A sum of squares for free fermions on a star with five arms

The c are fermion operators, and n = c†c. There are N particles. Enclose the lowest eigenvalue E₀ of
  (a) H = −2n₁ − (c†₁c₂ + c†₁c₃ + c†₁c₄ + c†₁c₅ + c†₁c₆ + h.c.); N = 3
  (b) H = −(c†₁c₂ + c†₁c₃ + c†₁c₄ + c†₁c₅ + c†₁c₆ + h.c.); N = 4
  (c) H = 2n₁ − (c†₁c₂ + c†₁c₃ + c†₁c₄ + c†₁c₅ + c†₁c₆ + h.c.); N = 4

Bounds are rounded outwards (lower ones down, upper ones up). Unless stated otherwise, percentages come from the rounded numbers as printed.

(a) The aim is to write the energy as a constant plus squares A†A, whose means cannot be negative. H is unchanged by complex conjugation and the site permutations (2 3 4 5 6) and (2 3). Average the ground state over the group that these generate, and write ≃ between operators that then have equal means. Then H ≃ −2n₁ − 10c†₁c₂. Take
  A₁ = 3c₁ − 2c₂ − 2c₃ − 2c₄ − 2c₅ − 2c₆
    A₁†A₁ = 9n₁ + 4n₂ + 4n₃ + 4n₄ + 4n₅ + 4n₆ − (6c†₁c₂ + 6c†₁c₃ + 6c†₁c₄ + 6c†₁c₅ + 6c†₁c₆ − 4c†₂c₃ − 4c†₂c₄ − 4c†₂c₅ − 4c†₂c₆ − 4c†₃c₄ − 4c†₃c₅ − 4c†₃c₆ − 4c†₄c₅ − 4c†₄c₆ − 4c†₅c₆ + h.c.) ≃ 9n₁ + 20n₂ − 60c†₁c₂ + 80c†₂c₃
  A₂ = 7c†₁ + 2c†₂ + 2c†₃ + 2c†₄ + 2c†₅ + 2c†₆
    A₂†A₂ = 69 − 49n₁ − 4n₂ − 4n₃ − 4n₄ − 4n₅ − 4n₆ − (14c†₁c₂ + 14c†₁c₃ + 14c†₁c₄ + 14c†₁c₅ + 14c†₁c₆ + 4c†₂c₃ + 4c†₂c₄ + 4c†₂c₅ + 4c†₂c₆ + 4c†₃c₄ + 4c†₃c₅ + 4c†₃c₆ + 4c†₄c₅ + 4c†₄c₆ + 4c†₅c₆ + h.c.) ≃ 69 − 49n₁ − 20n₂ − 140c†₁c₂ − 80c†₂c₃
Let W = A₁†A₁ + A₂†A₂, and compare it with the energy term by term:
operator | coefficient in W | in 20H
c†₁c₂ | −60 − 140 = −200 | −200
n₁ | 9 − 49 = −40 | −40
n₂ | 20 − 20 = 0 | 0
c†₂c₃ | 80 − 80 = 0 | 0
1 | 69 | 0
So 20H ≃ W − 69. As ⟨W⟩ ≥ 0, E₀ ≥ −3.45.

For an upper bound, take the state (unnormalized; a ket lists its sites' occupations, and its own creation operators stand in the order of those sites):
  7|111000⟩ − 4|110100⟩ − 2|110010⟩ − |110001⟩ + 3|101100⟩ + 2|101010⟩ + 2|101001⟩ + 4|011100⟩ + 3|011010⟩ + 3|011001⟩ − |010110⟩ − |010101⟩ on sites 1, 2, 3, 4, 5 and 6, with ⟨c†₁c₂⟩ = 8/41, ⟨c†₁c₃⟩ = ⟨c†₁c₄⟩ = ⟨c†₁c₅⟩ = ⟨c†₁c₆⟩ = 25/123, ⟨n₁⟩ = 29/41
This gives −2·(8/41) − 8·(25/123) = −248/123 from the hopping and −2·(29/41) = −58/41 from the site terms. So ⟨H⟩ = −422/123 ≤ −3.4308.

Hence −3.45 ≤ E₀ ≤ −3.4308, a gap of 0.95% of the energy that the trial state gains by hopping (2.016). Numerically (uncertified) E₀ ≈ −3.4495, so the upper bound has 97% of the slack. Of the unrounded lower bound's slack in the ground state, in shares rounded to add up, the squares in turn hold 70%, 30%.

(b) Average as before. Then H ≃ −10c†₁c₂. Take
  A₁ = 2c₁ − c₂ − c₃ − c₄ − c₅ − c₆
    A₁†A₁ = 4n₁ + n₂ + n₃ + n₄ + n₅ + n₆ − (2c†₁c₂ + 2c†₁c₃ + 2c†₁c₄ + 2c†₁c₅ + 2c†₁c₆ − c†₂c₃ − c†₂c₄ − c†₂c₅ − c†₂c₆ − c†₃c₄ − c†₃c₅ − c†₃c₆ − c†₄c₅ − c†₄c₆ − c†₅c₆ + h.c.) ≃ 4n₁ + 5n₂ − 20c†₁c₂ + 20c†₂c₃
  A₂ = 2c†₁ + c†₂ + c†₃ + c†₄ + c†₅ + c†₆
    A₂†A₂ = 9 − 4n₁ − n₂ − n₃ − n₄ − n₅ − n₆ − (2c†₁c₂ + 2c†₁c₃ + 2c†₁c₄ + 2c†₁c₅ + 2c†₁c₆ + c†₂c₃ + c†₂c₄ + c†₂c₅ + c†₂c₆ + c†₃c₄ + c†₃c₅ + c†₃c₆ + c†₄c₅ + c†₄c₆ + c†₅c₆ + h.c.) ≃ 9 − 4n₁ − 5n₂ − 20c†₁c₂ − 20c†₂c₃
Let W = A₁†A₁ + A₂†A₂:
operator | in W | in 4H
c†₁c₂ | −20 − 20 = −40 | −40
n₁ | 4 − 4 = 0 | 0
n₂ | 5 − 5 = 0 | 0
c†₂c₃ | 20 − 20 = 0 | 0
1 | 9 | 0
So 4H ≃ W − 9. Thus E₀ ≥ −9/4 = −2.25.

For an upper bound, take the state:
  4|111100⟩ − 3|111010⟩ − |111001⟩ + 3|110110⟩ + |110101⟩ − 3|101110⟩ − |101101⟩ − 6|011110⟩ − 3|011101⟩ + |011011⟩ − |010111⟩ on sites 1, 2, 3, 4, 5 and 6, with ⟨c†₁c₂⟩ = ⟨c†₁c₃⟩ = ⟨c†₁c₄⟩ = 7/31, ⟨c†₁c₅⟩ = 22/93, ⟨c†₁c₆⟩ = 6/31
This gives −6·(7/31) − 2·(22/93) − 2·(6/31) = −206/93 from the hopping. So ⟨H⟩ = −206/93 ≤ −2.2150.

Hence −2.25 ≤ E₀ ≤ −2.2150, a gap of 1.6% of the energy that the trial state gains by hopping (2.215). Numerically E₀ ≈ −2.2361, so the upper bound has 60% of the slack. The squares hold 50%, 50%.

(c) Average as before. Then H ≃ 2n₁ − 10c†₁c₂. Take
  A₁ = 7c₁ − 2c₂ − 2c₃ − 2c₄ − 2c₅ − 2c₆
    A₁†A₁ = 49n₁ + 4n₂ + 4n₃ + 4n₄ + 4n₅ + 4n₆ − (14c†₁c₂ + 14c†₁c₃ + 14c†₁c₄ + 14c†₁c₅ + 14c†₁c₆ − 4c†₂c₃ − 4c†₂c₄ − 4c†₂c₅ − 4c†₂c₆ − 4c†₃c₄ − 4c†₃c₅ − 4c†₃c₆ − 4c†₄c₅ − 4c†₄c₆ − 4c†₅c₆ + h.c.) ≃ 49n₁ + 20n₂ − 140c†₁c₂ + 80c†₂c₃
  A₂ = 3c†₁ + 2c†₂ + 2c†₃ + 2c†₄ + 2c†₅ + 2c†₆
    A₂†A₂ = 29 − 9n₁ − 4n₂ − 4n₃ − 4n₄ − 4n₅ − 4n₆ − (6c†₁c₂ + 6c†₁c₃ + 6c†₁c₄ + 6c†₁c₅ + 6c†₁c₆ + 4c†₂c₃ + 4c†₂c₄ + 4c†₂c₅ + 4c†₂c₆ + 4c†₃c₄ + 4c†₃c₅ + 4c†₃c₆ + 4c†₄c₅ + 4c†₄c₆ + 4c†₅c₆ + h.c.) ≃ 29 − 9n₁ − 20n₂ − 60c†₁c₂ − 80c†₂c₃
Let W = A₁†A₁ + A₂†A₂:
operator | in W | in 20H
c†₁c₂ | −140 − 60 = −200 | −200
n₁ | 49 − 9 = 40 | 40
n₂ | 20 − 20 = 0 | 0
c†₂c₃ | 80 − 80 = 0 | 0
1 | 29 | 0
So 20H ≃ W − 29. Thus E₀ ≥ −1.45.

For an upper bound, take the state:
  3|111100⟩ − 2|111010⟩ − |111001⟩ + 2|110110⟩ + |110101⟩ − 2|101110⟩ − |101101⟩ − 6|011110⟩ − 4|011101⟩ + |011011⟩ − |010111⟩ + |001111⟩ on sites 1, 2, 3, 4, 5 and 6, with ⟨c†₁c₂⟩ = ⟨c†₁c₃⟩ = ⟨c†₁c₄⟩ = 16/79, ⟨c†₁c₅⟩ = 15/79, ⟨c†₁c₆⟩ = 18/79, ⟨n₁⟩ = 24/79
This gives −6·(16/79) − 2·(15/79) − 2·(18/79) = −162/79 from the hopping and 2·(24/79) = 48/79 from the site terms. So ⟨H⟩ = −114/79 ≤ −1.4430.

Hence −1.45 ≤ E₀ ≤ −1.4430, a gap of 0.34% of the energy that the trial state gains by hopping (2.051). Numerically E₀ ≈ −1.44949, so the upper bound has 93% of the slack. The squares hold 30%, 70%.